Stretching zero-point energy of isopropyl azide

Consider the 7 bonds to hydrogen of isopropyl azide (SMILES CC(C)N=[N+]=[N-]), with the dihedral H–C–N–N near 50°, leaving out all other motion: 1 is C–H (1.107 Å, a = 2 Å⁻¹); 2 is C–H (1.100 Å, a = 1.93 Å⁻¹); 3 is C–H (1.101 Å, a = 1.93 Å⁻¹); 4 is C–H (1.101 Å, a = 1.93 Å⁻¹); 5 is C–H (1.102 Å, a = 1.93 Å⁻¹); 6 is C–H (1.102 Å, a = 1.93 Å⁻¹); 7 is C–H (1.102 Å, a = 1.93 Å⁻¹). With Δrᵢ a bond's extension and aᵢ its Morse parameter, let xᵢ = aᵢΔrᵢ ∈ ℝ, pᵢ = −i∂/∂xᵢ and yᵢ = 1 − exp(−xᵢ). Wilson's kinetic matrix and B3LYP/def2-SVP force constants, rounded and without couplings under 0.4%, give symmetric matrices g and f. In cm⁻¹, H = p·gp + y·fy, with

p·gp = 72.5p₁² + 67.5(p₂² + p₃² + p₄² + p₅² + p₆² + p₇²) − 3.2(p₂p₃ + p₆p₇) − 3.3(p₂p₄ + p₃p₄ + p₅p₆ + p₅p₇),
y·fy = 31300y₁² + 36100y₂² + 35800(y₃² + y₅²) + 35900y₄² + 35600y₆² + 35700y₇² + 300y₂y₃ + 290y₅y₆ + 320y₆y₇.

Bound its lowest eigenvalue E. All claims are about this model, not about experiment.

Bounds, including any figure marked "at least", are rounded outwards (lower ones down, upper ones up); within lower bounds, ε and d·η/2 are rounded up, and the bonds' energies down. The percentages below come from the printed numbers.

Uncoupled, each bond would be a Morse oscillator with energy √(gᵢᵢfᵢᵢ) − gᵢᵢ/4, in all 1488.278 + 1544.134 + 1537.635 + 1539.804 + 1537.635 + 1533.286 + 1535.462 = 10716.234. Since |2gᵢⱼpᵢpⱼ| ≤ ε(gᵢᵢpᵢ² + gⱼⱼpⱼ²) for ε = |gᵢⱼ|/√(gᵢᵢgⱼⱼ), and likewise for f, paying for the cross terms leaves the shares (1, 0.951, 0.951, 0.95, 0.95, 0.951, 0.951) of the gᵢᵢ and (1, 0.995, 0.995, 1, 0.995, 0.99, 0.995) of the fᵢᵢ. So E ≥ 1488.27 + 1502.42 + 1496.1 + 1501.23 + 1495.32 + 1488.07 + 1493.98 = 10465.39, and with one quantum in bond 1 the next level is at least 13333.2.

Completing a square with any vector field F(x) gives p·gp ≥ div F − F·g⁻¹F. Take F = N(y − η) for a matrix N with diagonal d, so that div F = Σdᵢ(1 − yᵢ), and put η = f⁻¹d/2. What remains is a quadratic form, and

E ≥ tr N − d·η/2 whenever f − Nᵀg⁻¹N ⪰ 0.

For N = diag(1506.4, 1526.2, 1519.7, 1518.1, 1519.1, 1518.8, 1517.9) that matrix has the pivots 0.125, 1550, 1240, 3.56, 1570, 1060, 2.04, and E ≥ 10626.2 − 114.48. The choice N = √(gf) makes the matrix vanish. Its trace is half the sum of the harmonic frequencies 3012.8, 3037.2, 3042.3, 3130.1, 3144.3, 3145.0, 3156.2, which before their rounding is at least 10833.966. It has d = (1506.40, 1560.74, 1554.24, 1556.44, 1554.23, 1549.85, 1552.06) and η = (0.0241, 0.0215, 0.0216, 0.0217, 0.0216, 0.0216, 0.0216), whose unrounded values give d·η/2 ≤ 118.913.

From above, take the product of exp(−bᵢ(1 − mᵢ)xᵢ + bᵢyᵢ), with b = (20.78, 23.13, 23.03, 23.06, 23.03, 22.97, 23) and means ⟨y⟩ = m = (0.0241, 0.0215, 0.0216, 0.0217, 0.0216, 0.0216, 0.0216). Its energy is 5299.28 (kinetic) + 5298.51 (variances) + 118.87 (m·fm). Ritz's method multiplies it by polynomials in y. Each distance below is to the best opposite bound, 10715.065987 or 10715.065989, relative to the anharmonic correction 118.913.

method | bound | distance | time
N diagonal | ≥ 10511.72 | 171% | 30 ms
N on bonds that meet (19 entries) | ≥ 10715.053 | 0.011% | 40 ms
N full (49 entries) | ≥ 10715.053 | 0.011% | 10 ms
degree 0 (1 function) | ≤ 10716.7 | 1.4% | 50 ms
degree 2 (36 functions) | ≤ 10715.091 | 0.021% | 40 ms
degree 4 (330 functions) | ≤ 10715.066030 | 3.6×10⁻⁵% | 60 ms
degree 6 (1716 functions) | ≤ 10715.065989 | 1.7×10⁻⁶% | 90 ms

Temple's inequality, with the variance 0.002498 at degree 6 and the next level's bound 13333.2, gives E ≥ 10715.065987. That beats the full N. So 10715.065987 ≤ E ≤ 10715.065989 for isopropyl azide, and the uncoupled value is too high by at least 1.1.

Forcing some entries of N to zero, and maximizing its trace again, shows what the 5 kinds of pair with the largest |NᵢⱼNⱼᵢ| are worth; the loss is the fall in the lower bound. Couplings are relative to the geometric mean of the diagonal, and the correlation of the y's is the Ritz state's.

pairs | bonds | in g | in f | correlation | loss
(2,4) | C–H, C–H | −0.024 | 0 | −0.012 | 37
(3,4) | C–H, C–H | −0.024 | 0 | −0.012 | 37
(5,7) | C–H, C–H | −0.024 | 0 | −0.012 | 37
(5,6) | C–H, C–H | −0.024 | 0.004 | −0.014 | 31
(2,3) | C–H, C–H | −0.024 | 0.004 | −0.014 | 30

For other masses, recalculate the full N, and the Ritz value at degree 6 with b and m adapted to the new g. A deuteron on bond 1 makes g₁₁ = 39.07 and 10322.852 ≤ E ≤ 10322.865. A deuteron on bond 2 makes g₂₂ = 36.37 and 10307.361 ≤ E ≤ 10307.375. A deuteron on bond 3 makes g₃₃ = 36.37 and 10309.090 ≤ E ≤ 10309.104. A deuteron on bond 4 makes g₄₄ = 36.37 and 10308.553 ≤ E ≤ 10308.568. A deuteron on bond 5 makes g₅₅ = 36.37 and 10309.084 ≤ E ≤ 10309.098. A deuteron on bond 6 makes g₆₆ = 36.37 and 10310.197 ≤ E ≤ 10310.211. A deuteron on bond 7 makes g₇₇ = 36.37 and 10309.665 ≤ E ≤ 10309.679. In this model deuterium therefore prefers bond 2 (C–H), by at least 1.1 cm⁻¹.

Gaps and ratios use the printed bounds unless stated. Intermediate decimals and uncertified values are each rounded from full precision. The final lower bound is from Temple's inequality.